A donor in a square quantum well in a strong magnetic field

A unit charge sits at the origin, and the electron is kept to −0.5 < z < 1.5 by hard walls, with no image forces. In effective atomic units the nonrelativistic electron has H = ½(p + A)² − 500 − 1/r, with A = 500(−y, x, 0), so B = 1000, and the lowest Landau level is at 0. In the 3D continuum, enclose E, the second level with L_z = −2.

Bounds, including those on constants and percentages, are rounded outwards (lower ones down, upper ones up), as are the least and greatest depths. Gaps and percentages come from the printed numbers.

Binding is measured from the empty well's second level, ½π² ≈ 4.934802.

The Landau level n costs 1000n. Let Vₙ(z) be the attraction's element between levels 0 and n. A unit charge at the origin has V₀ = √500·[(3 − 4ζ² + 4ζ⁴)g + 6ζ − 4ζ³]/8, with ζ = √500·|z| and g = √π exp(ζ²) erfc ζ. That peaks at (3/8)√(500π) ≤ 14.87, where (Vₙ/V₀)² = 1/12, 3/128 and 5/512 for n = 1, 2, 3, and falls as 1/|z| − 0.003/|z|³. On n ≥ 1, a computed matrix norm gives 1/r ≤ 0.53n√B, so the attraction and E use at most 0.53/√1000 + 4.9349/1000 ≤ 0.022 of those levels' cost. Completing the square on them puts E between the second levels of the 1D wells V₀ and
  W = V₀ + Y/0.978,  Y = Σ Vₙχₙ over all n ≥ 1.
Freezing z gives χₙ = Vₙ/(1000n), and Schur's test allows the smoothed χₙ = (1000n + ½p_z²)⁻¹Vₙ, taken on the whole line. The table's Y is summed from unrounded Vₙ.
z | axial attraction | V₀ | V₁ | V₂ | frozen Y | smoothed Y
0 | ∞ | 14.9 | 4.29 | 2.3 | 0.022 | 0.018
0.02 | 50.0 | 14.0 | 3.63 | 1.7 | 0.015 | 0.013
0.04 | 25.0 | 12.4 | 2.55 | 1.0 | 0.0071 | 0.0072
0.08 | 12.5 | 9.22 | 1.14 | 0.29 | 0.0013 | 0.0016
0.16 | 6.25 | 5.65 | 0.288 | 0.033 | 8.4e-5 | 9.8e-5
0.4 | 2.50 | 2.45 | 0.0252 | 6.2e-4 | 6.3e-7 | 6.6e-7

The nodes of u″ = −q²u, q² = 2(depth + ε), count the levels below ε. Take ε = 1.43 with the frozen W's greatest depth in each step, and ε = 2.11 with V₀'s least. Start from u(−0.5) = 0, and carry q and u′/u unrounded.
z | greatest | q | final u′/u | least | q | final u′/u
−0.5 to −0.25 | 3.83 | 3.24 | 3.08 | 1.97 | 2.86 | 3.30
−0.25 to −0.17 | 5.38 | 3.69 | 1.56 | 3.81 | 3.44 | 1.83
−0.17 to −0.11 | 7.54 | 4.24 | 0.422 | 5.35 | 3.86 | 0.825
−0.11 to −0.07 | 9.93 | 4.77 | −0.489 | 7.51 | 4.39 | 0.0461
−0.07 to −0.04 | 12.4 | 5.26 | −1.35 | 9.9 | 4.90 | −0.679
−0.04 to 0.01 | 14.9 | 5.71 | −3.25 | 12.3 | 5.37 | −2.23
0.01 to 0.05 | 14.7 | 5.68 | −5.26 | 11.4 | 5.20 | −3.66
0.05 to 0.1 | 11.6 | 5.10 | −9.01 | 8.01 | 4.50 | −5.76
0.1 to 0.3 | 8.04 | 4.35 | 9.73 (after a node) | 3.22 | 3.26 | 23.6 (after a node)
0.3 to 0.48 | 3.24 | 3.06 | 2.66 | 2.05 | 2.88 | 3.87
0.48 to 0.61 | 2.07 | 2.65 | 1.26 | 1.62 | 2.73 | 1.87
0.61 to 0.74 | 1.63 | 2.47 | 0.372 | 1.34 | 2.63 | 0.748
0.74 to 0.9 | 1.35 | 2.36 | −0.529 | 1.1 | 2.53 | −0.301
0.9 to 1.1 | 1.11 | 2.25 | −1.83 | 0.906 | 2.46 | −1.73
1.1 to 1.5 | 0.91 | 2.16 | −545 | 0.665 | 2.36 | 532 (after a node)
With 1 and 2 nodes, 1.43 ≤ E ≤ 2.11.

With fine steps, and χ₁ to χ_N smoothed and used in the trial f(z)(|0⟩ + Σχₙ|n⟩):
N | lower | upper | gap/binding | seconds
0 | 1.75930 | 1.76001 | 0.022% | 0.2
1 | 1.75934 | 1.75957 | 0.0072% | 0.2
3 | 1.75934 | 1.75952 | 0.0057% | 0.2
10 | 1.75935 | 1.75951 | 0.0050% | 0.2
40 | 1.75935 | 1.75951 | 0.0050% | 0.2
Relative gaps use the electron's binding energy at the best upper bound, 3.175292. The adiabatic approximation, which keeps V₀ alone, has its level between 1.75986 and 1.76001. So the fine steps account for a gap of at most 0.0048%, and that approximation misses between 0.011% and 0.021% of the binding.

The adiabatic state has ⟨V₀⟩ ≈ 2.28, ⟨z⟩ ≈ 0.70 and √⟨z²⟩ ≈ 0.810 (uncertified), and rms distance from the axis √(6/1000) ≈ 0.0775.

Varying B:
B | lower | upper
1000 | 1.75935 | 1.75951
3000 | 1.46586 | 1.46602
7000 | 1.30391 | 1.30407
15000 | 1.19243 | 1.19260
30000 | 1.11164 | 1.11181